Ground state of 31 particles with the Riesz repulsion 1/r² in a hard-walled disc

31 identical classical particles are confined to the disc ρ ≤ 1 in 2 dimensions. Each of the 465 pairs adds v = 1/r², with r the straight-line distance. Enclose the lowest energy E₀ over all configurations.

Bounds are rounded outwards (lower ones down, upper ones up) after allowing for numerical error, which can move even a round value. Gaps come from the printed bounds.

The tangent in r² at r = 1.44 gives v ≥ 0.9645 − 0.23257r² (rounded outwards). All points lie in a ball of squared radius 1, so Σ_pairs r² ≤ 961, and E₀ ≥ 224. A regular 31-gon at ρ = 1 has the distances 0.202, 0.403, 0.599, 0.789, 0.971, 1.143, 1.303, 1.45, 1.582, 1.697, 1.796, 1.876, 1.936, 1.977, 1.997. Unrounded, they give v = 24.43, 6.170, 2.790, 1.608, 1.061, 0.7661, 0.5892, 0.4759, 0.3998, 0.3471, 0.3102, 0.2843, 0.2668, 0.2559, 0.2506, so E₀ ≤ 1241.

The best of 600 numerical descents (one mirror line), with its particles grouped by ρ, and with distances and energies from the unrounded positions:
particles | ρ | azimuths φ (°) | nearest r | Σv within
2 | 0.19 | 27 207 | 0.38 | 6.94
9 | 0.57 to 0.61 | 27 68 107 147 187 228 267 307 347 | 0.39 to 0.4 | 86.19
20 | 1 | 0 18 36 54 72 90 108 126 144 162 180 198 216 234 252 270 288 306 324 342 | 0.312 | 332.55
Pairs between rows add 56.74 (1 with 2), 41.48 (1 with 3), 276.41 (2 with 3). The total, verified and rounded up, gives E₀ ≤ 800.4.

Let K(x, x′) = Σ_m K_m(ρ, ρ′) cos m(φ − φ′). If each K_m is a positive semidefinite form in a few functions of ρ, then Σ_ij K, with i = j included, is a sum of squares. Subtracting it and sharing the one-body terms among the pairs gives E₀ ≥ 465 min [v − 2K(x, x′) + W(x) + W(x′)] with W = −K(x, x)/30. With functions adapted to the trial configuration above, a semidefinite program picks K at sampled positions, and the minimum is then bounded rigorously on small cells that cover all positions. Its dual, the relaxed optimum, is a pair distribution that no configuration need have. The table gives its (uncertified) particle count and mean ρ in zones cut midway between the rows above. Gaps are relative to 31a|v′(a)| = 633, with a = 0.313 the median nearest distance.
functions for m = 0, 1, … | relaxed optimum | lower bound | gap | seconds
4 2 2 1 1 1 | 0.61 at 0.34, 3.26 at 0.4, 27.13 at 1 | 560 | 38% | 5.6
5 3 3 2 2 2 1 1 1 | 0.66 at 0.15, 6.13 at 0.48, 24.21 at 1 | 698 | 16% | 6.4
6 5 4 4 3 3 3 2 2 2 1 1 1 1 | 2.07 at 0.21, 8.02 at 0.58, 20.91 at 1 | 784.4 | 2.5% | 8.5
9 7 7 6 6 5 5 4 4 3 3 3 2 2 2 1 1 1 1 1 | 2.71 at 0.23, 8.61 at 0.61, 19.68 at 1 | 798.8 | 0.25% | 18
11 9 9 8 8 7 7 7 6 6 5 5 5 4 4 3 3 3 2 2 2 1 1 1 1 1 | 2.72 at 0.23, 8.61 at 0.61, 19.67 at 1 | 799.0 | 0.22% | 28

A harmonic costs nothing on a thin ring where its own sum vanishes. On the trial's largest row, the unrounded angles give Σ_ij cos m(φ − φ′) = 0, 0.01, 2×10⁻⁶, 8×10⁻⁶, 3×10⁻⁵, 1×10⁻⁶, 0.001, 1×10⁻⁷, 0.01, 5×10⁻⁸, 0.01, 2×10⁻⁷, 0.003, 7×10⁻⁶ for m = 1 to 14. Of the best kernel's gap of 1.4 (with shares from unrounded values), 22% is the trial's Σ_ij K, led by m = 0 (10%) and m = 4 (8%). Passing from sampled positions to whole cells loses 50%, and the rest is pairs above the minimum.

The number n of particles with ρ < 0.375 is 2 in the trial and 2.72 in the best kernel's relaxed optimum. Once n is fixed, pairs with two, one or no particles there can have separate minima. For n = 2 a new kernel gives 1 × 0.5539 + 58 × 1.7088 + 406 × 1.724 ≥ 799.6. One more kernel is made for n = 0 to 1 together and one for n = 3 to 31 together (82 s in all), and each n takes the best bound from any kernel, the earlier ones included:
n | E, at least
0 | 806.7
1 | 802.3
2 | 799.6
3 | 799.1
4 | 800.8
5 to 31 | 802.5
Bounds above 800.4 rule out all but n = 2 and 3 for a ground state. In all, 799.1 ≤ E₀ ≤ 800.4, a gap of 0.21% against the tangent's 91%.